Delsarte–Yudin bounds for 66 particles on the sphere S² with the Riesz repulsion 1/r²

N = 66 classical particles lie on the unit sphere in ℝ³, and r is the chord between two. The energy E sums 1/r² over all 2145 pairs, and E₀ is its minimum.

Bounds are rounded outwards (lower ones down, upper ones up) after allowing for numerical error, which can move even a round value. Gaps come from the printed bounds, and shares of the gap are rounded so that they add up.

With t = x·y = 1 − r²/2, a pair has f(t) = 1/(2 − 2t). The zonal polynomials of S² are P₁ = t, P₂ = (3t² − 1)/2, P₃ = (5t³ − 3t)/2, P₄ = (35t⁴ − 30t² + 3)/8, P₅ = (63t⁵ − 70t³ + 15t)/8, P₆ = (231t⁶ − 315t⁴ + 105t² − 5)/16, … By the addition theorem, each structure factor S_k = 1 + (1/33) Σ_pairs P_k(t) is a sum of squares. For h = Σ c_k P_k,
E = 2178 c₀ − 33 h(1) + Σ_pairs (f − h) + 33 Σ_(k≥1) c_k S_k,
so E₀ ≥ 2178 c₀ − 33 h(1) if h ≤ f and c₁, c₂, … ≥ 0.

Where should h touch f? The uniform moments are ⟨t^j⟩ = 0, 1/3, 0, 1/5, 0, 1/7, 0, 1/9, 0, … If S₁ to S_m vanished, a particle's 65 partners would have Σ t^j = 66⟨t^j⟩ − 1 = −1, 21, −1, 61/5, −1, 59/7, −1, 19/3, −1, … up to j = m. Rule m, the Gauss or Radau quadrature for these sums, puts w partners at each root t of a polynomial. As f's derivatives are nonnegative, its Hermite interpolant there is an h ≤ f. Each has c_k ≥ 0, and proves E₀ ≥ 33 Σ w f. The last column is the rule's own 1 + Σ w P_(m+1)(t), which no real configuration can make negative. The table skips some m, and its entries are calculated from the unrounded t and w.
m | polynomial | t (w) | f(t) | lower bound | S_(m+1)
1 | 65t + 1 | −0.015 (65) | 0.4924 | 1056 | −31
2 | (t + 1)(16t − 5) | −1 (16.24), 5/16 (48.76) | 0.2500, 0.7273 | 1304 | −34
3 | 31t² + t − 10 | −0.584 (32.46), 0.552 (32.54) | 0.3156, 1.116 | 1536 | −24
4 | (t + 1)(25t² − 9t − 5) | −1 (7.21), −0.302 (33.25), 0.662 (24.54) | 0.2500, 0.3840, 1.480 | 1679 | −25
5 | 95t³ + 5t² − 55t − 1 | −0.779 (18), −0.018 (28.81), 0.744 (18.19) | 0.2811, 0.4911, 1.955 | 1807 | −19
7 | 875t⁴ + 70t³ − 720t² − 30t + 69 | −0.864 (11.23), −0.354 (21.07), 0.312 (21.1), 0.826 (11.6) | 0.2682, 0.3693, 0.7267, 2.878 | 1963 | −16
10 | (t + 1)(693t⁵ − 210t⁴ − 630t³ + 140t² + 105t − 10) | −1 (1.77), −0.809 (10.21), −0.410 (15.52), 0.089 (16.69), 0.557 (13.52), 0.877 (7.29) | 0.2500, 0.2764, 0.3545, 0.5488, 1.129, 4.055 | 2070.2 | −12
13 | degree 7 | −0.954 (3.87), −0.765 (8.41), −0.458 (11.6), −0.081 (12.97), 0.308 (12.34), 0.648 (9.86), 0.891 (5.96) | 0.2559, 0.2832, 0.3429, 0.4626, 0.7222, 1.421, 4.573 | 2095.62 | −1.8
14 | degree 8 | −1 (0.69), −0.921 (4.5), …, 0.316 (12.07), 0.650 (9.74), 0.891 (5.93) | 0.2500, 0.2603, …, 0.7307, 1.430, 4.582 | 2095.93 | 9.3
At m = 15, the rule has a root outside (−1, 1). Rule 14 has S₁₆ = 11, S₁₇ = −8.5, S₁₈ = 0.099, S₁₉ = 0.052, S₂₀ = −0.049.

For an explicit h of degree 5, round the nodes to −0.8, −0.8, 0, 0, 0.7, 0.7 (doubled where h is tangent). Calculated unrounded and shown to 4 decimals, f's divided differences are
order 0: 0.2778, 0.2778, 0.5, 0.5, 1.6667, 1.6667
order 1: 0.1543, 0.2778, 0.5, 1.6667, 5.5556
order 2: 0.1543, 0.2778, 1.6667, 5.5556
order 3: 0.1543, 0.9259, 5.5556
order 4: 0.5144, 3.0864
order 5: 1.7147
h = 0.2778 + 0.1543(t + 0.8) + 0.1543(t + 0.8)² + 0.1543(t + 0.8)²t + 0.5144(t + 0.8)²t² + 1.7147(t + 0.8)²t²(t − 0.7)
= 0.5 + 0.5t − 0.0377t² + 0.1543t³ + 2.0576t⁴ + 1.7147t⁵
= 0.8989 + 1.3275 P₁ + 1.1506 P₂ + 0.8238 P₃ + 0.4703 P₄ + 0.2177 P₅.
Here f − h = (t + 0.8)²t²(t − 0.7)² f⁽⁶⁾(ξ)/720 ≥ 0, h(1) = 4.889 and E₀ ≥ 1796.

Rule 14 violates S₁₇ ≥ 0. Linear programs go further, with h ≤ f proved in interval arithmetic.
degree | k > 14 held at S_k ≈ 0 | nearest shells t (w) with w ≥ 0.01, uncertified | lower bound | next S_k ≤ −0.002 (k ≤ 38) | seconds
17 | 17 | 0.319 (11.91), 0.651 (9.7), 0.891 (5.93) | 2096.00 | S₁₈ = −7.0 | 0.05
18 | 17, 18 | 0.326 (11.48), 0.652 (9.62), 0.891 (5.92) | 2096.10 | S₁₉ = −7.2 | 0.05
19 | 17, 18, 19 | 0.364 (8.63), 0.656 (9.32), 0.891 (5.88) | 2096.45 | S₂₀ = −3.9 | 0.05
20 | 17, 18, 19, 20 | 0.408 (5.59), 0.659 (9.08), 0.891 (5.87) | 2096.56 | S₂₁ = −5.9 | 0.07
38 | 17, 18, 19, 20, 21, 22, 23, 24, 25, 33, 34, 35, 36, 37, 38 | 0.597 (5.41), 0.692 (4.99), 0.892 (5.76) | 2097.41 | – | 0.2

The best of 1000 numerical descents has, numerically, the point group C2, 33 kinds of site and the Delaunay coordinations 5 (×12), 6 (×54), with t from −0.997 to 0.908. Its verified energy gives 2097.41 ≤ E₀ ≤ 2101.28. Relative to the upper bound, the gap is 50% at degree 1, 38% at 2, 27% at 3, 20% at 4, 14% at 5, 6.6% at 7, 1.5% at 10, 0.27% at 13, 0.25% at 14, 0.25% at 17, 0.25% at 18, 0.23% at 19, 0.22% at 20 and 0.18% at 38.

Of the remaining gap of 3.87, Σ (f − h) supplies 53.2% (all shares are uncertified, and from unrounded values). Here the trial's pairs are assigned to the relaxed optimum's nearest shell in t, for the first 7 of 15:
r | partners, relaxed | partners, trial | share of gap
0.464 | 5.76 | 5.82 | 39.9%
0.785 | 4.99 | 4.94 | 3.0%
0.898 | 5.41 | 5.42 | 0.1%
1.087 | 0.49 | 1.64 | under 0.1%
1.160 | 8.16 | 6.67 | under 0.1%
1.274 | 4.22 | 4.85 | under 0.1%
1.411 | 2.57 | 2.97 | under 0.1%
The S_k supply 46.8%, with 23.3% from those that the next table leaves out. Forbidding P_k at degree 38 adds the last column to the relative gap. A 0 means zero within the solvers' tolerance.
k | c_k | relaxed S_k | trial S_k | share of gap | loss
1 | 2.16 | 0 | 1.8×10⁻⁷ | under 0.1% | 68%
2 | 2.41 | 0 | 0.00015 | 0.3% | 46%
11 | 0.177 | 0 | 0.033 | 5.1% | 1.1%
12 | 0.0782 | 0 | 0.034 | 2.3% | 0.49%
13 | 0.0293 | 0 | 0.14 | 3.5% | 0.14%
14 | 0 | 1.8 | 3.6 | 0% | 0
15 | 0 | 9.6 | 6.4 | 0% | 0
16 | 0 | 1.5 | 1.6 | 0% | 0
17 | 0.0123 | 0 | 0.25 | 2.6% | 0.044%
18 | 0.0140 | 0 | 0.40 | 4.8% | 0.033%
19 | 0.0203 | 0 | 0.28 | 4.9% | 0.035%

No slack term can exceed the gap, so a ground state has every r ≥ 0.26 (by interval bounds on the last f − h; the trial's least is 0.430) and S₁ ≤ 3.87/(33c₁) ≤ 0.055, or |Σx| ≤ 2.0.